How much frustration a ferromagnet on a five-coordinated tetragonal net survives, J = (−1, −0.25, J₃)

Spins 1/2 sit on an infinite five-coordinated tetragonal net. Its 3D cell has eight sites (A1 to A8), and A2(−1,0,−1) is A2 shifted by (−1,0,−1) cells. Each cell's 20 bonds form three symmetry classes:
class 1, J₁ = −1: A1–A2, A1–A2(−1,0,−1), A3–A4, A3–A4(0,−1,−1), A5–A6, A5–A6(0,0,−1), A7–A8(0,0,−1), A7–A8(1,1,0) (making chains)
class 2, J₂ = −0.25: A1–A7, A1–A7(−1,0,0), A2–A6, A2–A6(0,1,0), A3–A5, A3–A5(−1,0,0), A4–A8, A4–A8(0,1,0) (making chains)
class 3, J₃ > 0: A1–A3, A2–A4(1,0,0), A5–A7(0,−1,0), A6–A8 (making dimers)
H = Σ J Sᵢ·Sⱼ counts each bond once, with ħ = 1. Bound J₃*, the largest J₃ at which the fully polarized state is a ground state.

Bounds are rounded outwards (lower ones down, upper ones up), and a tiny safety margin can shift even round values. Gaps and percentages come from the printed bounds.

Let p₁, p₂, p₃ average the singlet projector Π = 1/4 − S·S by class. A cell's energy exceeds the polarized state's by 8p₁ + 2p₂ − 4J₃p₃. Three spins obey aΠ₁₂ + bΠ₂₃ ≥ Π₁₃/(1/a + 1/b) for a, b > 0, like conductances in series. The path A1–A7–A8(0,0,−1)–A4(0,−1,−1)–A3 spans a class-3 bond. Sharing each ferromagnetic coupling among that path's symmetry copies gives 1 to each of its two class-1 bonds and 1/4 to each of its two class-2 bonds. So J₃* ≥ 1/(2 × 1 + 2 × 4) = 1/10.

To test magnons of long wavelength, tilt the spins by small angles proportional to u = 0, −2, 0, 2, −8, −7, 6, 9 on A1, A2, A3, A4, A5, A6, A7, A8, growing by −2, −2 and 2 per cell along the axes. A bond's Π is then proportional to (Δu)², and by class Σ(Δu)² is 4 × 1² + 4 × 2² = 20, 2 × 5² + 2 × 6² + 2 × 7² + 2 × 8² = 348 and 2² + 2 × 16² = 516. So J₃* ≤ (20 + 0.25 × 348)/516 = 107/516 < 0.208.

Each of these optimized states lies below the polarized one for J₃ over its entry, by interval arithmetic.
state | J₃* ≤
one magnon, with Bloch phases (1°, 1°, −1°) per cell | 0.207
eight unentangled spins, repeated by (1,0,0) (0,1,0) (0,0,1), with p₃ = 0.50 | 0.220
one 16-site cluster, repeated by (1,1,2) (1,0,0) (0,1,0), with p₃ = 0.52 | 0.215
one 16-site cluster joined by four 4-site gates, repeated by (1,1,2) (1,0,0) (0,1,0), with p₃ = 0.55 | 0.209
A search for compact bound states of two, three or four magnons found none that beats one magnon.

Spread the coefficients of 8p₁ + 2p₂ − 4J₃p₃ over a cluster to make an operator W, perhaps with added terms whose weights cancel over equivalent places. If W ≥ 0, then summing its symmetry copies shows that no state lies below the polarized one, so J₃* ≥ J₃. Here are six of 50 clusters tried with tuned weights, each the best trade-off of bound and simplicity in its size range, except IV, picked as a weaker contrast:
I, a pentagon with one of its 15 neighbours: A1, A2, A6, A5, A3, A6(0,1,0)
II, a class-3 bond with four of its eight neighbours and two further sites: A1, A3, A5, A7(−1,0,0), A2, A4, A6, A8(0,1,0)
III, a hexagon with four of its 18 neighbours: A1, A3, A5, A3(1,0,0), A1(1,0,0), A7, A6(0,0,−1), A8(0,0,−1), A2(0,0,−1), A4(0,−1,−1)
IV, a class-3 bond with six of its eight neighbours and two further sites: A1, A3, A5, A7(−1,0,0), A7, A5(−1,0,0), A2(−1,0,−1), A4(0,−1,−1), A8(0,0,−1), A6(−1,0,−1)
V, A1 with its five neighbours and seven further sites: A1, A3, A7(−1,0,0), A7, A2(−1,0,−1), A2, A6(0,1,0), A8(0,1,0), A4, A5(0,1,0), A6(−1,0,−1), A5(−1,0,0), A8(−1,0,−1)
VI, a hexagon with eight of its 18 neighbours: A1, A3, A5, A3(1,0,0), A1(1,0,0), A7, A6(0,0,−1), A8(0,0,−1), A2(0,0,−1), A4(0,−1,−1), A2, A4(1,0,0), A6, A8(1,1,0)
The table has the best J₃ at which a search by Newton's method certified each, to 0.001, with the number of free weights in brackets.
cluster | sites | equal weights | tuned weights | added pair terms | added four-site terms | gap relative to 0.207 | seconds
I | 6 | 0.071 | 0.099 (3) | 0.099 (4) | none free | 52% | 0.3
II | 8 | 0.099 | 0.099 (2) | none free | none free | 52% | 0.7
III | 10 | 0.093 | 0.115 (4) | 0.140 (6) | none free | 32% | 3
IV | 10 | 0.071 | 0.099 (3) | 0.123 (6) | none free | 41% | 4
V | 13 | 0.086 | 0.149 (14) | 0.161 (44) | not run | 22% | 38
VI | 14 | 0.127 | 0.157 (8) | 0.159 (19) | not run | 23% | 25

At J₃ = 0.15, number the sites of VI from 1 to 14 and share out these weights evenly:
Π, class 1, total 8: 1.9 over 1–11, 4–12; 1.6 over 2–10, 5–9; 2.4 over 3–7, 6–8; 2.1 over 3–13, 6–14
Π, class 2, total 2: 0.6 over 1–6, 3–4; 0.4 over 2–3, 5–6; 0.4 over 7–9, 8–10; 0.6 over 11–13, 12–14
Π, class 3, total −0.6: −0.3 over 1–2, 4–5; −0.2 over 7–8; −0.1 over 11–12
Interval Cholesky factorization proves W ≥ 0.0071 outside the polarized multiplet, where it vanishes, so J₃* ≥ 0.15. The table's 0.157 comes from a separate certificate at that J₃, with the weights tuned to seven decimals.

The best lower bound is the table's entry for V with added pair terms, whose certificate isn't printed. So 0.161 ≤ J₃* ≤ 0.207. Cluster V closes 57% of the distance from 0.1 to 0.207. No state tried beats the single magnon's 0.207, but the bounds leave room for one.